Quantum bond vibrations in the dication of benzocyclobutadiene, C₈H₆²⁺

In a Su–Schrieffer–Heeger model without Coulomb terms, 6 π electrons in all, each of spin ½, move on 8 carbon atoms, bonded along 1–2–3–4–5–6–7–8–1, 4–7. The one-electron matrix h has −t on each of the 9 bonds, and each t is the coordinate of its own untruncated oscillator, with the potential (t − 1)²/κ and the quantum ω. In units of an unstrained bond's hopping, κ = 0.8 and ω = 0.05. Enclose the ground energy E, counted from the free oscillators' zero-point energy.

Bounds are rounded outwards (lower ones down, upper ones up), and both terms of a bond's energy are rounded so as to lower it. The tables' gaps come from the printed numbers.

At t = 1, det(x + h) = (x⁴ + 3x³ − 4x − 1)(x⁴ − 3x³ + 4x − 1). The occupied Hückel levels are −2.356, −1.477, −1.095, which give −9.856. A Lewis structure that doubles 1–8, 2–3, 4–7, at t = 1.8, gives E ≤ −3·2.8 = −8.4.

At any geometry the electrons' energy is at least −tr|X| − 2μ, with X = h − μ, and tr|X| ≤ tr(A + XA⁻¹X)/2 for every matrix A > 0. That is quadratic in the t's, so H lies above a set of softened harmonic oscillators. For μ = 0 and a diagonal A, each atom adds −A/2. A bond gains −ct², with c the mean of 1/A on its two atoms, and its ground energy is −c/(1 − κc) + (ω/2)(√(1 − κc) − 1).
A = 2.3, as in McClelland's bound, gives E ≥ −8·1.15 − 9(0.6667 + 0.0049) = −15.2444. Better, take A = 2.2 on the six atoms with two bonds and 2.6 on the two atoms with three bonds:
four bonds of type 2–2: c = 5/11, 1 − κc = 7/11, energy −0.7143 − 0.0051
four bonds of type 2–3: c = 60/143, 1 − κc = 95/143, energy −0.6316 − 0.0047
one bond of type 3–3: c = 5/13, 1 − κc = 9/13, energy −0.5556 − 0.0042
So E ≥ −(6·2.2 + 2·2.6)/2 − 4·0.7194 − 4·0.6363 − 1·0.5598 = −15.1826.

From above, relaxing the bonds to t = 1 + κp, with p the bond order, moves the levels to −3.32, −2.15, −1.72, at an elastic cost of 2.272. From the unrounded levels, that determinant gives E ≤ −12.121, and mixing in states with one phonon and one electron–hole pair gives E ≤ −12.140 (20 ms). The unrounded levels' HOMO–LUMO gap goes from 0.833 to 1.483. The tables give upper minus lower bound relative to the upper bound's gain over Hückel, here 2.284. The choice A = |X|, with μ at the Fermi level, makes the inequality exact at one geometry. At the relaxed one its diagonal is 2.05, 2.05, 2.03, 2.23, 1.87, 1.87, 2.23, 2.03. The first two rows are worked above, and each later bound is a separate certificate with a full matrix A.
A | E ≥ | gap
a number | −15.2444 | 136%
by number of bonds | −15.1826 | 133%
|X| with every t ≈ 1.44 | −12.582 | 19%
|X| at the relaxed geometry | −12.201 | 2.7%
optimized (70 ms) | −12.200 | 2.6%

At the relaxed geometry the comparison potential touches the true one and is convex, so for classical nuclei that geometry is the global minimum (to 10⁻⁶ in energy). The optimized A leaves frequencies of 0.48, 0.57, 0.61, 0.63, 0.66, 0.68, 0.71, 0.75, 0.82 times ω. Against the determinant it loses 0.079, 0.99% of that in the potential's minimum and 99.01% in zero-point energy, while the phonon admixture gains 0.019. Uncertified:
bonds | Hückel p | relaxed t | mean t in the lower bound
1–2 | 0.55 | 1.43 | 1.43
1–8, 2–3 | 0.69 | 1.56 | 1.55
3–4, 7–8 | 0.57 | 1.46 | 1.45
4–5, 6–7 | 0.56 | 1.46 | 1.45
4–7 | 0.29 | 1.21 | 1.21
5–6 | 0.43 | 1.36 | 1.36

one change | range of relaxed t | E ≥, relaxed A | E ≥, optimized A | E ≤ | gap
ω = 0.03 | as above | −12.169 | −12.169 | −12.133 | 1.6%
ω = 0.3 | as above | −12.596 | −12.570 | −12.221 | 15%
ω = 0.5 | as above | −12.912 | −12.847 | −12.275 | 24%
ω = 1 | as above | −13.703 | −13.484 | −12.381 | 44%
κ = 0.1 | 1.03 to 1.07 | −10.1509 | −10.1509 | −10.1420 | 3.1%
κ = 0.2 | 1.06 to 1.14 | −10.445 | −10.445 | −10.427 | 3.2%
κ = 0.3 | 1.08 to 1.21 | −10.738 | −10.738 | −10.713 | 2.9%
κ = 1.2 | 1.29 to 1.85 | unstable | −13.369 | −13.283 | 2.5%
κ = 1.5 | 1.34 to 2.06 | unstable | −14.253 | −14.141 | 2.6%